Jaynes–Cummings–Hubbard model on the hexagonal close-packed lattice at filling 1/2

Each site of the infinite hexagonal close-packed lattice holds any number of photons a, and one two-level atom with lowering operator σ, so that n = a†a + σ†σ counts excitations. A site has 6 in-plane bonds and 6 interlayer bonds.
H = −Σ_in-plane K_ij − Σ_interlayer K_ij + Σ u_i, with K_ij = a_i†a_j + h.c. and u = −15σ†σ − 30(a†σ + σ†a).
Bound e, the lowest energy per site at mean density ⟨n⟩ = 1/2.

Bounds and percentage ranges are rounded outwards (lower ends down, upper ends up). Gaps and other percentages come from the printed numbers.

Anderson's bound writes H as a sum of overlapping cluster Hamiltonians h, each at least its lowest level. A chemical potential handles the density: replacing u by v = u + 40n shifts e by 20. Each h conserves N = Σ n, so small N can be diagonalized (levels at or near the minimum are rounded down, to certified floors). For the tail of large N, h is bounded by a sum of one-site floors, since ±K_ij ≤ n_i + n_j, and a tangent to the lower polariton, −15/2 − √(225/4 + 900n), gives u ≥ −588/23 − (300/23)n.
An in-plane bond has h = −K₁₂ + (1/12)(v₁ + v₂). On |σ, σ⟩, |a, σ⟩, |a, a⟩, |aσ, 0⟩, |a², 0⟩ (symmetrized) it is [25/6, −(5/2)√2, 0, 0, 0; −(5/2)√2, 65/12, −(5/2)√2, −1, 0; 0, −(5/2)√2, 20/3, 0, −2; 0, −1, 0, 65/12, −(5/2)√2; 0, 0, −2, −(5/2)√2, 20/3]. For N = 0…3 the lowest levels are 0, −0.2948, −0.168, 0.938. For whole n the floor is (86/69)n − 49/23 ≥ n − 49/23 on each end, so h ≥ N − 98/23, which is at least −0.2609 from N = 4 on.
An interlayer bond has the same h as an in-plane bond.
So e ≥ −20 + 3 × (−0.2948) + 3 × (−0.2948) ≥ −21.769.

Trial states bound e from above. The best Gutzwiller product of one-site states that was found has probabilities P(0), P(1), … ≈ 0.519, 0.462, 0.019, <0.001, … with |⟨a⟩| = 0.44 and |⟨σ⟩| = 0.41. From its unrounded amplitudes, on-site energy −18.553 and hopping −2.349 give e ≤ −20.902. Products of clusters of 2 sites, holding 1/6 of the interlayer bonds, give −20.904. Those of 3 sites, holding 1/9 of the in-plane bonds and 2/9 of the interlayer bonds, give −20.906. Those of 4 sites, holding 1/4 of the in-plane bonds and 1/4 of the interlayer bonds, give −20.908.

In the table, a cluster's bonds first have equal weights within a class, each with its share of its ends. Then each u, n and bond gets its own weight. The chemical potential is optimized for every entry. Sectors up to the listed N are certified one by one, on symmetric states, which hold the lowest level by Perron–Frobenius. A 4-clique is four mutually bonded sites. Gaps from the reweighted bounds to −20.908 are relative to T = 2.35, the size of the hopping energy in the cluster product.
clusters | sites | N ≤ | states in the largest sector | e ≥ (equal) | e ≥ (reweighted) | gap | seconds
bonds | 2, 2 | 18 | 37 | −21.769 | −21.769 | 37% | 0.1
pairs of adjacent bonds of one class | 3, 3 | 7 | 106 | −21.338 | −21.338 | 18% | 0.3
triangles | 3, 3, 3 | 7 | 106 | −21.315 | −21.307 | 17% | 0.3
4-cliques | 4 | 8 | 303 | −21.293 | −21.293 | 16% | 0.2

For the 4-cliques, leaving the weights of n or of u unoptimized gives −21.293 or −21.293. With all weights free, also making equivalent sites agree on every P(n) up to n = 4 adds nothing visible. At the reweighted optimum (−21.293) the 4-site cluster has N = 2, and P(n) ≈ 0.512, 0.476, 0.012, <0.001, … on a site of degree 3, against 0.519, 0.462, 0.019, <0.001, … in the cluster product. Thus −21.293 ≤ e ≤ −20.908, and the Gutzwiller bound is too high by 0.25% to 17% of T.

With the hopping scaled by s, using reweighted 4-cliques:
s | e ≥ | Gutzwiller e ≤
1/4 | −19.628 | −19.524
1/2 | −20.115 | −19.902
3/4 | −20.671 | −20.359
5/4 | −21.976 | −21.532
3/2 | −22.717 | −22.244
2 | −24.355 | −23.876
As e is concave in s, the true hopping energy at s = 1 is at least (−24.355 + 20.908)/1 = −3.447 and at most (−20.908 + 19.628)/0.75 < −1.706.